Confining the equilibrium size of ²Σ⁺ in three electrons on charges 3/2, 3/4 and 3/4 (line)

Three electrons move in the continuum around fixed point charges: X(1), X(2) and X(3) lie on a line in that order, with spacing R. In atomic units Ĥ = h₁ + h₂ + h₃ + 1/r₁₂ + 1/r₁₃ + 1/r₂₃ + C/R, with h = −∇²/2 − (3/2)/r_X(1) − (3/4)/r_X(2) − (3/4)/r_X(3). Here C/R is the centres' exact repulsion, so C is (9/16)/1 + (9/8)/1 + (9/8)/2 = 2.25. The point group is C∞v, of whose rotations about the z axis only multiples of 45° are used to sort the states. E(R) is the lowest level in ²Σ⁺ (totally symmetric). Where is its minimum, with the shape held fixed?

Bounds are rounded outwards (lower ones down, upper ones up), and each chord's constant term comes from its rounded slope. Gaps and the percentage come from the printed numbers, and the gaps are rounded up.

At each size, h is replaced by certified lower bounds on its levels, and 1/r₁₂ by the smaller (Q r₁₂ Q)⁻¹ on a set Q of orbital pairs. That is Bazley's lower bound on E, and it also gives a ρ below the next level. A normalized ψ of K correlated Gaussians gives the upper bound λ, with residual r = (Ĥ − λ)ψ. For a shift c that makes Ĥ + c positive, (Ĥ − E)(Ĥ − ρ)/(Ĥ + c) ≥ 0. This weighted form of Temple's inequality puts E within the gap μ(ρ + c)/(ρ − λ) of λ, for a certified μ ≥ ⟨r|(Ĥ + c)⁻¹|r⟩, rounded up far enough to cover the rounding of λ. An uncertified scan with a small basis locates the well and guides the choice of sizes. At R = 1.88, where ρ = −1.838 and c = 9.104:

K | λ | weighted gap
16 | −1.992 | 0.0263·7.266/0.154 ≤ 1.241
32 | −2.003 | 0.0110·7.266/0.165 ≤ 0.485
64 | −2.008 | 0.00360·7.266/0.170 ≤ 0.154
128 | −2.0094 | 0.000964·7.266/0.1714 ≤ 0.0409
256 | −2.00978 | 0.000210·7.266/0.17178 ≤ 0.00889

The well's lowest upper bound is U = −2.00978, at R = 1.88. Other sizes, each with its own c, can do with fewer Gaussians where they lie well above that:

R | Bazley | ρ | K | λ | weighted gap | best lower bound L | seconds
0.4 | −0.0250 | −0.025 | 16 | 0.087 | no bound | −0.0250 | 14
0.9 | −1.7624 | −1.695 | 256 | −1.704 | 0.000418·7.905/0.009 ≤ 0.368 | −1.7624 | 130
1.35 | −2.0157 | −1.845 | 256 | −1.9619 | 0.000299·7.389/0.1169 ≤ 0.0189 | −1.9808 | 130
1.55 | −2.0476 | −1.851 | 256 | −1.9952 | 0.000257·7.298/0.1442 ≤ 0.0131 | −2.0083 | 140
1.88 | −2.0580 | −1.838 | 256 | −2.00978 | 0.000210·7.266/0.17178 ≤ 0.00889 | −2.01867 | 150
2.35 | −2.0405 | −1.803 | 256 | −1.99461 | 0.000174·7.54/0.19161 ≤ 0.00685 | −2.00146 | 130
2.8 | −2.0160 | −1.808 | 256 | −1.96865 | 0.000138·7.389/0.16065 ≤ 0.00635 | −1.97500 | 140
3.9 | −1.9510 | −1.809 | 256 | −1.90781 | 9.19×10⁻⁵·7.615/0.09881 ≤ 0.00709 | −1.91490 | 130
6.3 | −1.8805 | −1.831 | 256 | −1.8336 | 3.30×10⁻⁵·7.812/0.0026 ≤ 0.0992 | −1.8805 | 140
10.5 | −1.8565 | −1.832 | 64 | −1.794 | no bound | −1.8565 | 18

Scaling lengths by R turns R²Ĥ into a kinetic energy plus R times a fixed potential, so R²E is concave and lies above its chords. Between sizes a and b, R²(E − U) is therefore at least its own chord less |U|(R − a)(b − R). Give each size with L > U the reach w = R√((L − U)/|U|), rounded down. By Cauchy–Schwarz, E stays above U between two sizes whose reaches add up to more than the step between them:

R | L − U | w | w + next w, against the step
0.4 | 1.98478 | 0.397 | 0.712 > 0.5
0.9 | 0.24738 | 0.315 | 0.477 > 0.45
1.35 | 0.02898 | 0.162 | 0.204 > 0.2
1.55 | 0.00148 | 0.042 | —
1.88 | −0.00889 | no reach | —
2.35 | 0.00832 | 0.151 | 0.519 > 0.45
2.8 | 0.03478 | 0.368 | 1.215 > 1.1
3.9 | 0.09488 | 0.847 | 2.437 > 2.4
6.3 | 0.12928 | 1.59 | 4.48 > 4.2
10.5 | 0.15328 | 2.89 | —

For small R, uniting the centres and dropping the electrons' repulsion (each at least a 1s level, charge 3) gives E ≥ −13.5 + 2.25/R, which is at least 9.00 up to R = 0.1. Its reach there is 0.234, and 0.631 > 0.3 joins it to R = 0.4. Over R ≤ 10.5, then, E is lowest between R = 1.55 and 2.35 (±21%), which proves a local minimum. The chords there, rounded down to R²E ≥ 6.02434 − 6.99954R and 8.53832 − 8.33676R, keep E above −2.0332 and −2.0350, so that minimum is in [−2.0350, −2.00978]. Reaching R = 10.5 from there costs at least 0.15328. Bazley's bounds alone first exceed U at R = 0.9 and 3.9, going outwards.